A correlation in the three-level solid-on-solid model on the square lattice

The infinite square lattice has a site at each integer (x,y). Bonds join sites that differ by (1,0) or (0,1). Each site has a height h = 0 to 2, with steps gᵢⱼ = |hᵢ − hⱼ|, and eᵢ is 1 at either wall (h = 0 or 2) and 0 between them. The Boltzmann weight has a factor (3/5)^gᵢⱼ for each bond and (4/3)^eᵢ for each site. Bound ⟨gᵢⱼ⟩ on sites (0,0) and (1,0), averaged over the lattice's symmetries, in any periodic Gibbs state.

Bounds are rounded outwards (lower ones down, upper ones up), and the gaps between them come from the printed numbers.

Averaging over lattice symmetries and reflecting the heights keeps a state Gibbs. In a Gibbs state any finite set of free sites has Boltzmann probabilities given its boundary (the Dobrushin–Lanford–Ruelle equations), but the boundary's distribution is unknown. So any quantity's average lies between its least and greatest conditional mean, and terms that average to zero by symmetry may be added to it first. The tables give these conditional means, with one boundary state for each distinct row of means, and in each ⟨X⟩ is the wanted average.

Let site 0 = (0,0) be free, with the boundary 1 = (1,0), 2 = (−1,0), 3 = (0,1), 4 = (0,−1). Take X = (g₀₁ + g₀₂ + g₀₃ + g₀₄)/4, Y = e₀ and V = (e₁ + e₂ + e₃ + e₄)/4. By symmetry ⟨Y⟩ = ⟨V⟩.
boundary | odds 0:1:2 | X | Y | V | X − (2/5)(Y − V) | X + (3/2)(Y − V)
0000 | 1562500:151875:26244 | 0.11741 | 0.91275 | 1 | 0.1523 | −0.013
0001 | 62500:16875:2916 | 0.4057 | 0.7949 | 3/4 | 0.388 | 0.473
0002 | 2500:675:324 | 0.689 | 0.807 | 1 | 0.766 | 0.400
0011 | 2500:1875:324 | 0.56895 | 0.60098 | 1/2 | 0.529 | 0.720
0012 | 100:75:36 | 705/844 | 136/211 | 3/4 | 0.877 | 0.677
0022 | 4:3:4 | 1 | 8/11 | 1 | 1.109 | 0.591
0111 | 300:625:108 | 0.4998 | 0.3950 | 1/4 | 0.442 | 0.717
0112 | 12:25:12 | 73/98 | 24/49 | 1/2 | 0.749 | 143/196
1111 | 108:625:108 | 216/841 | 216/841 | 0 | 0.154 | 0.642
X − (2/5)(Y − V) is least at 0000, so ⟨X⟩ ≥ 0.1523. X + (3/2)(Y − V) is greatest at 0112, so ⟨X⟩ ≤ 143/196.

Let sites 0 = (0,0) and 1 = (0,1) be free, with the boundary 2 = (1,0), 3 = (−1,0), 4 = (0,−1), 5 = (1,1), 6 = (−1,1), 7 = (0,2). Take X = g₀₁, Y = (e₀ + e₁)/2 and V = (e₂ + e₃ + e₄ + e₅ + e₆ + e₇)/6. By symmetry ⟨Y⟩ = ⟨V⟩.
boundary | X | Y | V | X − (1/2)(Y − V) | X + (17/9)(Y − V)
000000 | 0.21387 | 0.89887 | 1 | 0.2644 | 0.023
000001 | 0.3384 | 0.8247 | 5/6 | 0.343 | 0.322
000002 | 0.429 | 0.830 | 1 | 0.514 | 0.108
000011 | 0.5300 | 0.7104 | 2/3 | 0.508 | 0.613
000012 | 0.6652 | 0.7343 | 5/6 | 0.715 | 0.478
000022 | 0.9099 | 0.7776 | 1 | 1.021 | 0.490
000111 | 0.717 | 0.599 | 1/2 | 0.668 | 0.904
000112 | 0.87153 | 0.65066 | 2/3 | 0.880 | 0.841
000122 | 1.1126 | 0.7319 | 5/6 | 1.163 | 0.921
000222 | 1.352770 | 0.812844 | 1 | 1.446 | 0.9993
001001 | 0.4143 | 0.7360 | 2/3 | 0.380 | 0.545
001002 | 0.489 | 0.743 | 5/6 | 0.534 | 0.318
001011 | 0.522 | 0.610 | 1/2 | 0.467 | 0.730
001012 | 0.6313 | 0.6397 | 2/3 | 0.645 | 0.580
001022 | 0.8189 | 0.6907 | 5/6 | 0.890 | 0.549
001111 | 0.6186 | 0.4978 | 1/3 | 0.536 | 0.929
001112 | 0.7445 | 0.5575 | 1/2 | 0.716 | 0.853
001122 | 0.933 | 0.647 | 2/3 | 0.943 | 0.896
002002 | 0.5387 | 0.7550 | 1 | 0.661 | 0.076
002011 | 0.571 | 0.624 | 2/3 | 0.592 | 0.490
002012 | 0.6393 | 0.6620 | 5/6 | 0.725 | 0.316
002022 | 0.750 | 0.724 | 1 | 0.888 | 0.229
002111 | 0.641 | 0.521 | 1/2 | 0.631 | 0.681
002112 | 0.7153 | 0.5917 | 2/3 | 0.753 | 0.574
011011 | 0.5126 | 0.4826 | 1/3 | 0.438 | 0.795
011012 | 0.5899 | 0.5242 | 1/2 | 0.578 | 0.636
011111 | 0.5048 | 0.3817 | 1/6 | 0.397 | 0.911
011112 | 0.603 | 0.454 | 1/3 | 0.543 | 0.831
012012 | 592/971 | 0.5795 | 2/3 | 0.653 | 0.445
012111 | 0.5584 | 0.4363 | 1/3 | 0.507 | 0.753
111111 | 0.423 | 0.298 | 0 | 0.274 | 0.986
X − (1/2)(Y − V) is least at 000000, so ⟨X⟩ ≥ 0.2644. X + (17/9)(Y − V) is greatest at 000222, so ⟨X⟩ ≤ 0.9993.

Using every such identity gives a linear program for the boundary states' probabilities. Each row below adds one set of free sites, which replaces any that it contains. Gaps are relative to |⟨gᵢⱼ⟩ − 8/9|, the distance from random states, which is 0.323 at the Monte Carlo estimate ⟨gᵢⱼ⟩ ≈ 0.566.
region added | unknowns | ⟨gᵢⱼ⟩ ≥ | ⟨gᵢⱼ⟩ ≤ | gap | time
each single site | 13 | 0.152 | 0.729 | 179% | <0.01 s
(0,0), (0,1) | 116 | 0.347 | 0.683 | 104% | 0.03 s
(0,0), (1,0), (0,1) | 574 | 0.416 | 0.654 | 74% | 0.8 s
(0,0), (0,1), (0,2) | 1,482 | 0.416 | 0.649 | 72% | 9 s
(0,0), (1,0), (0,1), (1,1) | 1,371 | 0.416 | 0.646 | 71% | 6 s

In row 2, the range is [0.213, 1.353] from one region and its own symmetries alone, [0.266, 0.995] with identities between single sites and [0.347, 0.688] with those between pairs. The largest shifts, in total variation, that each neighbour alone can cause in a site's distribution sum to as much as 4×0.351 ≈ 1.40, so Dobrushin's criterion does not apply. With the weight (3/5)^(gᵢⱼ) changed to w^(gᵢⱼ), row 2 gives [0.006, 0.488] at w = 1/4, [0.060, 0.519] at w = 2/5, [0.637, 0.786] at w = 3/4 and [0.763, 0.830] at w = 5/6.